Order of two Bloch levels at Γ in a square lattice with plane group p4mm

A particle in the infinite continuum has H = −∇² + V, with

V = 0.4 C₁ − 0.2 C₂
C₁ = cos x cos y
C₂ = cos 2x cos y + cos x cos 2y

Lengths are in units of a/2π and energies of (2πħ/a)²/2m, for a square of side a. Reciprocal vectors G = (h, j) have integer entries, and |G|² = h² + j².

At Bloch vector k = (0, 0), sector A is even under (x, y) → (x, −y), and odd under (−x, y). Sector B is even under (−x, y), and odd under (y, x). Bound their lowest levels, E_A and E_B, and Δ = E_B − E_A.

Bounds are rounded outwards (lower ones down, upper ones up). Percentages, and bounds on Δ for this V, come from the printed numbers.

Term by term V ≥ −(0.4×1 + 0.2×2) = −0.8, and subdividing the cell proves V ≥ v = −0.426.

Sector A has symmetrized waves of kinetic energy 1, 2, 4, …, of which ten are needed.

function | kinetic energy t | mean square
f₁ = sin x | 1 | 1/2
f₂ = sin x cos y | 2 | 1/4
f₃ = sin 2x | 4 | 1/2
f₄ = sin 2x cos y | 5 | 1/4
f₅ = sin x cos 2y | 5 | 1/4
f₆ = sin 2x cos 2y | 8 | 1/4
f₇ = sin 3x | 9 | 1/2
f₈ = sin 3x cos y | 10 | 1/4
f₉ = sin 3x cos 2y | 13 | 1/4
f₁₀ = sin 2x cos 3y | 13 | 1/4

C₁f₁ = (1/2) f₄
C₂f₁ = −(1/2) f₂ + (1/2) f₆ + (1/2) f₈
Vf₁ = 0.1 f₂ + 0.2 f₄ − 0.1 f₆ − 0.1 f₈
C₁f₂ = (1/4) f₃ + (1/4) f₆
C₂f₂ = −(1/4) f₁ + (1/4) f₄ − (1/4) f₅ + (1/4) f₇ + (1/4) f₉ + (1/4) f₁₀
Vf₂ = 0.05 f₁ + 0.1 f₃ − 0.05 f₄ + 0.05 f₅ + 0.1 f₆ − 0.05 f₇ − 0.05 f₉ − 0.05 f₁₀

So f₁ has energy θ = 1, and squared couplings (after normalization) w₂ = 0.1²/2 = 0.005, w₄ = 0.2²/2 = 0.02, w₆ = 0.1²/2 = 0.005 and w₈ = 0.1²/2 = 0.005. Orthogonal to f₁ and f₂, H ≥ t + v ≥ 4 − 0.426 = 3.574. So E = 0.9876 is a lower bound if the Schur complement of H − E on f₁ and f₂ is nonnegative. Each other function lowers that by at most the product of its couplings over t + v − E, which leaves 1/2 × [[a, b], [b, c]], with
a = 0.0124 − 0.02/3.5864 − 0.005/6.5864 − 0.005/8.5864 ≥ 0.00548
c = 0.5062 − 0.01/2.5864 − 0.0025/3.5864 − 0.005/6.5864 − 0.0025/7.5864 − 0.0025/11.5864 ≥ 0.50033
|b| = |0.05 + 0.005/3.5864 + 0.005/6.5864| ≤ 0.05216
As a > 0 and ac ≥ b², E_A ≥ 0.9876. From above, f₁ + u f₂ has energy (1 + 0.1 u + u²)/(1 + 0.5 u²), and u = −0.1 gives E_A ≤ 0.9951.

Sector B starts at t = 1, 4, 5, …, of which eight are needed.

function | t | mean square
g₁ = cos x − cos y | 1 | 1
g₂ = cos 2x − cos 2y | 4 | 1
g₃ = cos 2x cos y − cos x cos 2y | 5 | 1/2
g₄ = cos 3x − cos 3y | 9 | 1
g₅ = cos 3x cos y − cos x cos 3y | 10 | 1/2
g₆ = cos 3x cos 2y − cos 2x cos 3y | 13 | 1/2
g₇ = cos 4x − cos 4y | 16 | 1
g₈ = cos 4x cos 2y − cos 2x cos 4y | 20 | 1/2

C₁g₁ = −(1/2) g₁ + (1/2) g₃
C₂g₁ = −(1/2) g₂ + (1/2) g₅
Vg₁ = −0.2 g₁ + 0.1 g₂ + 0.2 g₃ − 0.1 g₅
C₁g₃ = (1/4) g₁ − (1/4) g₃ + (1/4) g₄ + (1/4) g₆
C₂g₃ = −(1/4) g₂ + (1/4) g₇ + (1/4) g₈
Vg₃ = 0.1 g₁ + 0.05 g₂ − 0.1 g₃ + 0.1 g₄ + 0.1 g₆ − 0.05 g₇ − 0.05 g₈

Here θ = 1 − 0.2 = 0.8, and w₂ = 0.1² = 0.01, w₃ = 0.2²/2 = 0.02 and w₅ = 0.1²/2 = 0.005. Keeping g₁ and g₃, with E = 0.7911 below 4 − 0.426:
a = 0.0089 − 0.01/2.7829 − 0.005/8.7829 ≥ 0.00473
c = 2.05445 − 0.0025/2.7829 − 0.01/7.7829 − 0.005/11.7829 − 0.0025/14.7829 − 0.00125/18.7829 ≥ 2.0516
|b| = |0.1 − 0.005/2.7829| ≤ 0.09821
As a > 0 and ac ≥ b², E_B ≥ 0.7911. From above, g₁ + u g₃ has energy (0.8 + 0.2 u + 2.45 u²)/(1 + 0.5 u²), and u = −0.049 gives E_B ≤ 0.7952.

So far −0.204 ≤ Δ ≤ −0.1924, which already puts B lower. Now let P project on a sector's n functions of least kinetic energy, listed above or not. Ritz's upper bound ignores the rest. Schur's lower bound keeps the couplings to them, but lowers V to −0.426 among them. Aronszajn's lowers W = V + 0.426 ≥ 0 to WP(PWP)⁻¹PW, and also bounds the second level, which Temple's inequality needs.

sector | n | Ritz (upper) | Schur | Aronszajn | Temple | (upper − best lower)/splitting | time
A | 1 | 1.000 | 0.984 | 0.985 | 0.941 | 7.6% | 4 ms
A | 3 | 0.9950 | 0.9876 | 0.9878 | 0.9629 | 3.7% | 4 ms
A | 7 | 0.98890 | 0.98837 | 0.98837 | 0.98435 | 0.27% | 3 ms
A | 17 | 0.98839506 | 0.98839498 | 0.98839498 | 0.98839351 | 4.1×10⁻⁵% | 4 ms
B | 1 | 0.8000 | 0.7905 | 0.7909 | 0.7875 | 4.6% | 3 ms
B | 3 | 0.79217 | 0.79151 | 0.79152 | 0.79039 | 0.33% | 4 ms
B | 7 | 0.79154882 | 0.79154824 | 0.79154824 | 0.79154562 | 0.00029% | 4 ms

Hence −0.19684682 ≤ Δ ≤ −0.19684616, and B is lower. Among all the levels at this k (uncertified), E_A is shared by bands 3 and 4 and E_B is band 2.

First-order perturbation theory gives Δ = −0.2. Second order gives 1 − 0.005/1 − 0.02/4 − 0.005/7 − 0.005/9 ≈ 0.98873 for A, which is provably too high, by about 0.17% of |Δ|. For B it gives 0.8 − 0.01/3 − 0.02/4 − 0.005/9 ≈ 0.79111, which is provably too low, by about 0.22% of |Δ|.

With λV in place of V, the two unrounded second-order sums predict Δ ≈ −0.2 λ + 0.002381 λ².

λ | predicted | certified Δ
−1 | 0.202 | [0.201, 0.202]
0.25 | −0.0499 | [−0.0499, −0.0498]
0.5 | −0.0994 | [−0.0994, −0.0993]
1 | −0.198 | [−0.197, −0.196]
2 | −0.390 | [−0.385, −0.384]
4 | −0.762 | [−0.720, −0.719]